A Delsarte–Yudin test of the axes through a cyclic code of length 8 and dimension 6 over GF(3) as a ground state of 1/(r² + 1)² on ℝP¹⁵

N = 729 undirected axes in ℝ¹⁶ act as classical particles. Two at an angle θ have the distance r = sin θ. The energy E sums 1/(r² + 1)² over all 265356 pairs, and E₀ is its minimum. The candidate is the axes through the sequences of length 8 over GF(3) that obey the linear recurrence with characteristic polynomial z⁶ + 2z⁵ + 2z⁴ + 2z² + z + 1, with each symbol replaced by a vertex of an equilateral triangle centred at 0 and the whole vector normalized.

Bounds are rounded outwards (lower ones down, upper ones up). Unlike other decimals, differences from a bound (also as percentages) use its printed value, and shares of the slack are rounded so that they add up.

Words that differ in w places have the inner product 1 − (3/16)w. The code is linear, and listing it gives each word's partners as 8 at w = 2, 64 at w = 3, 120 at w = 4, 176 at w = 5, 232 at w = 6, 96 at w = 7, 32 at w = 8. For axes these inner products are squared.

With t = cos²θ, a pair has f(t) = 1/(2 − t)². The zonal polynomials of ℝP¹⁵ are P₁ = (16t − 1)/15, P₂ = (120t² − 36t + 1)/85, P₃ = (704t³ − 440t² + 60t − 1)/323, … Decimals are calculated from unrounded values, and then rounded.
t | partners n | f | P₁ | P₂ | P₃
1/256 | 176 | 65536/261121 | −1/16 | 83/8192 | −0.0023910
1/64 | 232 | 4096/16129 | −1/20 | 239/43520 | −685/1323008
1/16 | 120 | 256/961 | 0 | −5/544 | 77/20672
25/256 | 96 | 65536/237169 | 3/80 | −11233/696320 | 0.0040832
49/256 | 64 | 65536/214369 | 11/80 | −12241/696320 | −0.0021637
1/4 | 32 | 16/49 | 1/5 | −1/170 | −5/646
25/64 | 8 | 4096/10609 | 7/20 | 2687/43520 | −0.0084814
So E/N = ½ Σ n f = 97.34343. The candidate's structure factors S_k = 1 + Σ n P_k are S₁ = 0, S₂ = 5103/8704, S₃ = 0.84402, so it's a 1-design. Any configuration's S_k are sums of squares, and for h = Σ c_k P_k,
2E/N = 729c₀ − h(1) + Σ n (f − h) + Σ_(k≥1) c_k S_k.
A bound needs h ≤ f and c₁, c₂, … ≥ 0.

In an ideal 2-design, the 728 partners would have Σt = 713/16, Σt² = 211/32. Radau quadrature puts them at 0 and the root of 1426t − 211, that is at 0, 0.148, with weights 426.83, 301.17. Let h touch f nearby. The divided differences of f at 0, 1/7, 1/7 are
order 0: 1/4, 49/169, 49/169
order 1: 189/676, 686/2197
order 2: 2009/8788
Newton's products expand as
t = 1/16 + (15/16) P₁
t(t − 1/7) = 1/672 + (33/224) P₁ + (17/24) P₂
So h = 225941/843648 + (83181/281216) P₁ + (34153/210912) P₂. The slack f − h = (49/8788)t(t − 1/7)²(108 − 41t)/(2 − t)² is nonnegative on [0, 1). Hence E₀/N ≥ (729c₀ − h(1))/2 = (729 × 225941/843648 − 1594/2197)/2, and
97.2555 ≤ E₀/N ≤ 97.3435.

These bounds differ by 0.0880, which is 43% of the 0.204 saved over random positions. Of the slack, 1.1% comes from t = 1/256, 5.1% from t = 1/64, 4.3% from t = 1/16, 1.8% from t = 25/256, 2.8% from t = 49/256, 9.3% from t = 1/4, 21.6% from t = 25/64 and 54.0% from S₂.

Lower degrees give 96.83 (degree 1, contacts at 0.061).